The magnetization curve of the spin-1 Heisenberg sawtooth chain

Each cell n ∈ ℤ has spins aₙ and bₙ of length 1 (ħ = 1), and

H = H₀ − h Sᶻ_total, with H₀ = Σₙ [aₙ·bₙ + bₙ·aₙ₊₁ + 1.5 aₙ·aₙ₊₁].

Bound M, the ground state's Sᶻ per cell, for h ≥ 0.

Bounds on energies, M and h are rounded outwards (lower ones down, upper ones up). Widths come from the printed bounds.

Let e(h) be the ground-state energy per cell. At h = 5.25, the translates of

K = 0.5 a₁·b₁ + 0.5 a₂·b₂ + 0.5 b₁·a₂ + 0.5 b₂·a₃ + 0.75 a₁·a₂ + 0.75 a₂·a₃ − 1.25 aᶻ₁ − 2.75 aᶻ₂ − 1.25 aᶻ₃ − 2.625 bᶻ₁ − 2.625 bᶻ₂

add up to H. The lowest sectors of K begin at −7.579 for total Sᶻ = 1 (45 states), −7.916 for 2 (30), −8.158 for 3 (15) and −7.947 for 4 (5). So e(5.25) ≥ −8.158.

Below, L ≤ e comes in the same way from clusters of up to seven spins, with optimized weights. These are separate certificates, which are not printed, and L(5.25) = −8.035 improves on the bound from K. A matrix-product state with ⟨H₀⟩ ≤ ε and magnetization m (both rounded safely) gives e ≤ U = ε − hm, rounded up. Reversing all spins shows that M ≥ 0 for h > 0. A ground state at h is a trial state at h′, so (h′ − h)M ≤ U(h) − L(h′), and the best h′ on each side gives the last column. A cluster certificate proves M = 2 for h > 8.001.

h | ε | m | U | L | proved M
0 | −2.6259 | 0 | −2.6259 | −2.747 | within ±0.77
0.75 | −2.4967 | 0.7538 | −3.062 | −3.201 | 0.42 to 1.01
1.5 | −2.291 | 0.9366 | −3.6959 | −3.835 | 0.65 to 1.09
2.25 | −2.191 | 1 | −4.441 | −4.576 | 0.82 to 1.14
3 | −2.1622 | 1.0096 | −5.191 | −5.326 | 0.90 to 1.25
3.75 | −1.6455 | 1.1656 | −6.0165 | −6.142 | 0.96 to 1.35
4.5 | −1.1507 | 1.2855 | −6.9354 | −7.06 | 1.07 to 1.47
5.25 | −0.5346 | 1.4118 | −7.9465 | −8.035 | 1.20 to 1.59
6 | 0.213 | 1.5447 | −9.0552 | −9.148 | 1.36 to 1.69
6.75 | 1.0281 | 1.6726 | −10.2619 | −10.319 | 1.48 to 1.82
7.5 | 1.9688 | 1.8044 | −11.5642 | −11.62501 | 1.66 to 1.92
8.25 | 3.5 | 2 | −13 | −13 | 2

The trial magnetization rises at every step of this grid until it saturates.

At h = 3.75, the rows 1.5 and 5.25 give (−3.835 + 6.0165)/2.25 ≤ M ≤ (−6.0165 + 8.035)/1.5. That interval depends on the cluster (a run of sites in the order a₁, b₁, a₂, …) as follows. The row a₁…a₃ beats the −8.158 of K on the same cluster, because K has simple weights in place of the optimal ones.

best of up to three clusters of each length, by the sum of both L | L(1.5) | L(5.25) | M(3.75) | width, as a part of saturation | time
a₁b₁a₂ | −4.50001 | −8.37501 | 0.67 to 1.58 | 46% | 0.05 s
a₁…b₂ | −4.50001 | −8.37501 | 0.67 to 1.58 | 46% | 0.08 s
a₁…a₃ | −3.894 | −8.157 | 0.94 to 1.43 | 25% | 0.2 s
a₁…b₃ | −3.894 | −8.157 | 0.94 to 1.43 | 25% | 0.6 s
first table (up to 7 spins) | −3.835 | −8.035 | 0.96 to 1.35 | 20% | 1 s

The rounded table can't prove an exactly flat plateau, but it limits how wide one can be. A state of magnetization M has ⟨H₀⟩ ≥ L + hM for every row of the first table. To be a ground state it must lie at or below every trial energy, which is possible only between the fields listed here for chosen values of M.

M | ⟨H₀⟩ ≥ | lowest h | highest h
0 | −2.747 | 0 | (−2.4967 + 2.747)/0.7538 ≤ 0.34
1 | −2.326 | (−2.326 + 2.4967)/(1 − 0.7538) ≥ 0.69 | (−1.6455 + 2.326)/(1.1656 − 1) ≤ 4.11